Magnetization steps of spins 3/2 on a closed ladder of 6 rungs with crossed diagonals

All 12 sites have spin s = 3/2. H = Σ J Sᵢ·Sⱼ over 30 bonds:
J = 3 on 1–7, 2–8, 3–9, 4–10, 5–11, 6–12
J = 1 on the path 1–2–…–12, 1–6, 1–8, 1–12, 2–7, 2–9, 3–8, 3–10, 4–9, 4–11, 5–10, 5–12, 6–11, 7–12
Bound the lowest energy E(S) of each total spin. With M the total Sᶻ, which M are provably the ground state's in H − hM?

Bounds on E(S) are rounded outwards (lower ones down, upper ones up). Gaps, steps and percentages come from the printed numbers.

The polarized state has E(18) = 24×2.25 + 6×6.75 = 94.5. A magnon Σ uᵢS⁻ᵢ lowers this by ε if εuᵢ = Σⱼ J sⱼ(uᵢ − uⱼ). Here Σⱼ J sⱼ is 10.5 on every site, which leads to ε(ε − 3)²(ε − 9)²(ε − 12)(ε − 15)⁶ = 0. The largest ε is 15 (6-fold). With each spin split into 2s spins 1/2, magnons are bosons whose hard cores and SᶻSᶻ repulsion (J > 0) only raise the energy, so E(18 − k) ≥ 94.5 − 15k, and ε is the saturation field. A mode with this ε has u = 1 on {1} and −1 on {7}, and 0 elsewhere. Others live on {3,9} and {5,11}. No bond joins these sets, so the bound is attained for k ≤ 3, and M jumps by at least 3 at h = 15.

For S = 6, split H − 5M into solvable pieces and their symmetry images, whose minima add up to a lower bound. S(A) sums the spins on the sites A, and a ⊗ b → c gives the sizes of two spins and of their sum. M′ is a piece's own M:
  S₁·S₇ − M′ is least at 3/2 ⊗ 3/2 → 0: −3.75 − 1×0 = −3.75; likewise S₂·S₈, S₃·S₉, S₄·S₁₀, S₅·S₁₁ and S₆·S₁₂
  0.5 S(1,2,7,8)² − 2M′ is least at spin 1: 0.5×2 − 2×1 = −1 [6 images]
Bonds in several pieces get their full J: 3×1 = 3 on 1–7 (and bonds equivalent by symmetry). The pieces' fields total 2×2 + 1 = 5 on every site. Subtract the squares' s(s+1) terms, 45. The sum is −6×3.75 − 6×1 − 45 = −73.5, so at M = S, E(S) ≥ −73.5 + 5S.

A moment bound minimizes ⟨H⟩ requiring only ⟨O†O⟩ ≥ 0 for spin polynomials O of a given degree (at degree 3, scalars and vectors on connected sites), and that S² acts as S(S+1) in the moments used. From degree 2 it also uses two facts about a sector's lowest state: ⟨[H, Sᵢ·Sⱼ×Sₖ]⟩ = 0, and ⟨[O, [H, O]]⟩ ≥ 0 for O = Σ c Sᵢ·Sⱼ. At S = 6 the sizes are 4 (<0.1 s), 46 (<0.1 s) and 207 (0.2 s) moments. Certified bounds on E(S), with the pieces retuned for each S:
S | multiplets | magnons ≥ | pieces ≥ | degree 1 ≥ | degree 2 ≥ | degree 3 ≥ | trial ≤
17 | 11 | 79.50 | 79.50 | 59.99 | 78.41 | 79.42 | 79.50
16 | 66 | 64.50 | 64.50 | 45.83 | 63.16 | 64.37 | 64.50
15 | 286 | 49.50 | 49.50 | 32.49 | 48.74 | 49.49 | 49.50
14 | 989 | 34.50 | 36.50 | 19.99 | 35.16 | 35.78 | 36.51
13 | 2871 | 19.50 | 23.50 | 8.33 | 22.41 | 22.76 | 23.51
12 | 7216 | 4.50 | 10.50 | −2.51 | 10.49 | 10.49 | 10.51
11 | 16,016 | −10.50 | 0.50 | −12.51 | −0.59 | −0.59 | 0.51
10 | 31,812 | −25.50 | −9.50 | −21.67 | −10.84 | −10.84 | −9.49
9 | 57,068 | −40.50 | −19.50 | −30.01 | −20.26 | −20.26 | −19.49
8 | 93,016 | −55.50 | −27.50 | −37.51 | −28.84 | −28.84 | −27.49
7 | 138,216 | −70.50 | −35.50 | −44.17 | −36.59 | −36.59 | −35.49
6 | 187,396 | −85.50 | −43.50 | −50.01 | −43.51 | −43.51 | −43.49
5 | 231,308 | −100.50 | −48.50 | −55.01 | −49.59 | −49.59 | −48.49
4 | 258,192 | −115.50 | −53.50 | −59.17 | −54.84 | −54.82 | −53.49
3 | 256,816 | −130.50 | −58.50 | −62.51 | −59.26 | −59.19 | −58.49
2 | 220,286 | −145.50 | −61.50 | −65.01 | −62.84 | −62.74 | −61.49
1 | 149,226 | −160.50 | −64.50 | −66.67 | −65.58 | −65.46 | −64.49
0 | 52,844 | −175.50 | −67.50 | −67.51 | −67.51 | −67.51 | −67.49

Relative to the spectrum's width, about 94.5 + 67.49 = 161.99, the worst gaps to the trial energies are 67% for magnons (at S = 0), mere rounding for pieces, 12% for degree 1 (at S = 17), 0.83% for degree 2 (at S = 2) and 0.83% for degree 3 (at S = 8).

M = S is lowest wherever its trial energy − hS is below the lower bound − hS′ of every other spin S′. That proves these steps below saturation:
  M = 0 between h = 0 and −64.5 + 67.49 = 2.99
  M = 3 between h = −58.49 + 61.5 = 3.01 and −53.5 + 58.49 = 4.99
  M = 6 between h = −43.49 + 48.5 = 5.01 and −35.5 + 43.49 = 7.99
  M = 9 between h = −19.49 + 27.5 = 8.01 and −9.5 + 19.49 = 9.99
  M = 12 between h = 10.51 − 0.5 = 10.01 and 23.5 − 10.51 = 12.99
  M = 15 between h = 49.5 − 36.5 = 13 and 64.5 − 49.5 = 15
The widest of these, at M = 0, spans 20% of the saturation field. The table leaves M = 1, 2, 4, 5, 7, 8, 10, 11, 13 and 14 undecided.